Zero-point energy of ZnF₂ with the exact kinetic energy

In ZnF₂, let ρ₁ and ρ₂ be the vectors from the central Zn to the two F atoms, in units of 1.739 Å, and θ the angle between them. Put uᵢ = 1/|ρᵢ|, zᵢ = 1 − uᵢ and d = cos θ + 1. With the commonest isotopes and the centre of mass removed, in cm⁻¹,

H = −0.2934(∇₁² + ∇₂²) − (0.2953∇₁ + 0.2953∇₂)² + V₁ + V₂ + 0.2934(u₁² + u₂²)(24500d − 2400d²) + W,
Vᵢ = 304000zᵢ² − 375000zᵢ³ + 10000000zᵢ⁶,
W = −6600z₁z₂.

The potential was fitted to B3LYP/def2-TZVPP gradients near equilibrium, except for the sixth powers, which were added to keep each Vᵢ above most of its quadratic term. The rounded numbers define H. Bound the lowest of its levels E₀ ≤ E₁ ≤ … with zero angular momentum and no exchange symmetry imposed. All claims are about this model, not about experiment.

Bounds, including any figure marked "at least", are rounded outwards (lower ones down, upper ones up), and the coefficients of inequalities in the safe direction. Gaps and percentages come from the printed bounds.

Three steps lead to a solvable operator below H. The term with the sum of gradients is the central Zn atom's kinetic energy, which is nonnegative and is dropped. By Sturm's theorem Vᵢ ≥ 244000zᵢ². And completing squares, −6600z₁z₂ ≥ −3300(z₁² + z₂²).

At zero angular momentum ψ depends only on the lengths ρᵢ and on c = cos θ, and on ρ₁ρ₂ψ each −∇ᵢ² acts as −∂²/∂ρᵢ² + uᵢ²L², with L² = −∂_c(1 − c²)∂_c. What is left therefore separates, since both bonds see the same angular operator L² + 24500d − 2400d². Its lowest levels λ are at least 220.76, 661.88 and 1101.42, as found in Legendre polynomials with the potential among high degrees replaced by its minimum.

Each bond is then a Kratzer problem k(−∂²/∂ρ² + λu²) + Dz², with levels D(1 − g/n²) for g = D/k and n = v + ½ + √(g + λ + ¼), v = 0, 1, …. For Zn–F, k = 0.2934 and D = 244000 − 3300 = 240700, so g ≈ 820382 and the lowest has n − √g ≈ 0.621996 and an energy of at least 330.24. Adding the two bonds' energies at the same λ, for quanta (v₁, v₂, angular), gives E₀ ≥ 660.48 from (0, 0, 0), E₁ ≥ 918.62 from (0, 0, 1), E₂ ≥ 1175.56 from (0, 0, 2) and E₃ ≥ 1190.01 from (0, 1, 0) (200 ms).

That bound on E₀ is 176.9 under the best upper bound below, or 21% of E₀. In the best trial state below (uncertified), the central atom's kinetic energy accounts for 100.6 of it, the lowered stretching curves for 64.8 and the cross terms for 4.1; the other 7.4 is gained by relaxing the state.

Now take ρ₁^895.2 exp(−894ρ₁) ρ₂^895.2 exp(−894ρ₂) (1 − cos θ)^176 times a polynomial in ρ₁, ρ₂ and cos θ. All integrals are rational multiples of its norm (3.3 s). The Ritz energy ε is an upper bound, and with E₁ ≥ 918.62 and the variance σ², Temple's lower bound is ε − σ²/(918.62 − ε), provided that the denominator is positive.

degree | functions | ε | σ² | Temple's bound | gap/E₀
0 | 1 | 841.7 | 5759 | 766.8 | 8.9%
2 | 10 | 837.6 | 351.6 | 833.2 | 0.53%
4 | 35 | 837.40 | 10.04 | 837.26 | 0.017%
6 | 84 | 837.3883 | 0.1516 | 837.3864 | 0.00023%
8 | 165 | 837.388249 | 0.001478 | 837.388230 | 2.3×10⁻⁶%
10 | 286 | 837.388249 | 1.241×10⁻⁵ | 837.388248 | 1.2×10⁻⁷%

So 837.388248 ≤ E₀ ≤ 837.388249 for ZnF₂. The harmonic frequencies of this H are 758.30, 594.06, 164.02 and 164.02, and half their sum, 840.2, is too high by at least 2.8. The best state has ⟨zᵢ⟩ = 0.00244 and ⟨d⟩ = 0.0057, uncertified.

Gaps and ratios use the printed bounds unless stated. Intermediate decimals and uncertified values are each rounded from full precision, but the half sum and the gain from relaxing use the printed ones. The final lower bound is the row of degree 10.